Handy–Bessis bounds for the well 0.25x⁸ + 0.25x⁴ + 0.25x²

A particle on the whole line has H = ½p² + V, with V = 0.25x⁸ + 0.25x⁴ + 0.25x² and ħ = m = 1. Bound the lowest level, E₀.

Bounds, including derived ones, are rounded outwards (lower ones down, upper ones up). Widths come from the printed numbers, and keep two significant digits.

The lowest state has no node, so μₜ = ∫xᵗψ dx are the moments of a positive measure. For a test function h, (H − E)h = R with
  R = −0.5h″ + (0.25x⁸ + 0.25x⁴ + 0.25x² − E)h.
At E = E₀, ∫Rψ dx = 0. Taking h = xᵗ for even t gives
  0.25μₜ₊₈ + 0.25μₜ₊₄ + 0.25μₜ₊₂ − Eμₜ − 0.5t(t − 1)μₜ₋₂ = 0
With μ₀ = 1, in terms of E, μ₂, μ₄ and μ₆,
  μ₈ = 4E − μ₂ − μ₄
  μ₁₀ = 4 + 4Eμ₂ − μ₄ − μ₆
  μ₁₂ = −4E + 25μ₂ + μ₄ + 4Eμ₄ − μ₆
  μ₁₄ = −4 − 4E + μ₂ − 4Eμ₂ + 62μ₄ + μ₆ + 4Eμ₆
  μ₁₆ = −4 + 4E + 16E² − 25μ₂ − 8Eμ₂ − 8Eμ₄ + 114μ₆

Their Hankel matrix must be positive. For instance,
  μ₄μ₈ − μ₆² = 4Eμ₄ − μ₂μ₄ − μ₄² − μ₆² ≥ 0
  μ₆μ₁₀ − μ₈² = −16E² + 8Eμ₂ + 8Eμ₄ + 4μ₆ − μ₂² − 2μ₂μ₄ + 4Eμ₂μ₆ − μ₄² − μ₄μ₆ − μ₆² ≥ 0
Where that fails, some h has R > 0, which the integral above forbids at E₀. At E = 0.63,
  h = x⁴ − 5.8x² + 9.1
  h″ = 12x² − 11.6
  R = 0.25x¹² − 1.45x¹⁰ + 2.525x⁸ − 1.2x⁶ + 0.195x⁴ − 0.071x² + 0.067
R is positive, with minimum 0.044 at x ≈ ±0.648. As h > 0 too, the local energy E + R/h exceeds E, and E₀ > 0.63 (Barta).
At E = 0.76,
  h = x⁶ − 14x⁴ + 65x² − 87
  h″ = 30x⁴ − 168x² + 130
  R = 0.25x¹⁴ − 3.5x¹² + 16.5x¹⁰ − 25x⁸ + 11.99x⁶ − 9.86x⁴ + 12.85x² + 1.12
R is positive, with minimum 1.1 at x = 0. Here h changes sign at x ≈ ±1.50. Kept only where h < 0, so that hR < 0, the test function is a trial state of energy below E, so E₀ < 0.76.
At E = 0.685,
  h = x⁸ − 4x⁶ − 30x⁴ + 195x² − 290
  h″ = 56x⁶ − 120x⁴ − 360x² + 390
  R = 0.25x¹⁶ − x¹⁴ − 7.25x¹² + 48x¹⁰ − 81.685x⁸ + 15.99x⁶ + 56.8x⁴ − 26.075x² + 3.65
R is positive, with minimum 0.65 at x ≈ ±0.488. Here h changes sign at x ≈ ±1.77, so E₀ < 0.685.
The table has the best bounds found as more moments are used, each with an exactly checked h. Diagonalization guides the search for E. The interval's width is relative to the first excitation energy, E₁ − E₀ ≈ 1.76.

moments up to | largest parity block | E₀ | width | seconds
x⁸ | 3 | ≥ −0.01 | — | 0.01
x¹⁰ | 3 | ≥ −0.01 | — | 0.02
x¹² | 4 | ≥ 0.638 | — | 0.02
x¹⁴ | 4 | [0.640, 0.74] | 0.057 | 0.02
x¹⁶ | 5 | [0.640, 0.679] | 0.022 | 0.02
x²⁰ | 6 | [0.6623, 0.673] | 0.0061 | 0.03
x²⁴ | 7 | [0.6627, 0.66545] | 0.0016 | 0.03
x²⁸ | 8 | [0.66501, 0.66533] | 1.8×10⁻⁴ | 0.05
x³² | 9 | [0.665050, 0.665100] | 2.8×10⁻⁵ | 0.07
x⁴⁰ | 11 | [0.66508305, 0.66508388] | 4.7×10⁻⁷ | 0.1

Any positive factor may multiply both the measure and the test function, which changes the recursion. With moments up to x¹⁴, and factors scaled to the diagonalized state's size:

factor | E₀ | width
exp(−0.4x²) | [0.635, 0.78] | 0.082
exp(−x²) | [0.56, 0.689] | 0.073
exp(−2x²) | [0.635, 0.82] | 0.11
exp(−0.3x⁴) | [0.49, 0.73] | 0.14
exp(−0.6x⁴) | [−195.50, 0.79] | 110
exp(−1.6x⁴) | ≤ 1.04 | —

None of these factors narrows the interval.

Perturbation theory about the oscillator 2x², whose lowest state is exp(−x²), multiplies that state by 1 + h₁ + h₂ + …, with
  h₁ = (885x² − 306x⁴ − 112x⁶ − 48x⁸)/3072
  h₂ = (129213000x² + 95279625x⁴ + 27349140x⁶ + 17285100x⁸ + 6650784x¹⁰ + 2918720x¹² + 560640x¹⁴ + 80640x¹⁶)/660602880
Its partial sums, of the terms as rounded, compare with the best bounds on E₀ as follows.

order | energy term | sum | (sum − nearer bound)/(E₁ − E₀)
0 and 1 | 729/1024 ≈ 0.7119 | 0.7119 | 0.027
2 | ≈ −0.1956 | 0.5163 | −0.085
3 | ≈ 2.5364 | 3.0527 | 1.4
4 | ≈ −86.1495 | −83.0968 | −48

Let E* be the lowest level for odd states. With test functions x h,
  R = −0.5h″ − x⁻¹h′ + (0.25x⁸ + 0.25x⁴ + 0.25x² − E)h
  0.25μₜ₊₈ + 0.25μₜ₊₄ + 0.25μₜ₊₂ − Eμₜ − 0.5t(t + 1)μₜ₋₂ = 0
  μ₈ = 4E − μ₂ − μ₄
  μ₁₀ = 12 + 4Eμ₂ − μ₄ − μ₆
  μ₁₂ = −4E + 41μ₂ + μ₄ + 4Eμ₄ − μ₆
At E = 2.3,
  h = x⁸ − 30x⁶ + 320x⁴ − 1200x² + 1540
  h′ = 8x⁷ − 180x⁵ + 1280x³ − 2400x
  h″ = 56x⁶ − 900x⁴ + 3840x² − 2400
  R = 0.25x¹⁶ − 7.5x¹⁴ + 80.25x¹² − 307.25x¹⁰ + 455.2x⁸ − 187x⁶ − 21x⁴ − 55x² + 58
R is positive, with minimum 10 at x ≈ ±0.895. Also h > 0, so E* > 2.3.
At E = 2.5,
  h = x⁶ − 10.6x⁴ + 38x² − 45.8
  h′ = 6x⁵ − 42.4x³ + 76x
  h″ = 30x⁴ − 127.2x² + 76
  R = 0.25x¹⁴ − 2.65x¹² + 9.75x¹⁰ − 13.85x⁸ + 4.35x⁶ + 3.55x⁴ − 0.45x² + 0.5
R is positive, with minimum 0.40 at x ≈ ±1.28. Here h changes sign at x ≈ ±1.78, so E* < 2.5.
Moments up to x⁴⁰ put E* in [2.4208813, 2.4208853], and E* − E₀ in [1.75579742, 1.75580225].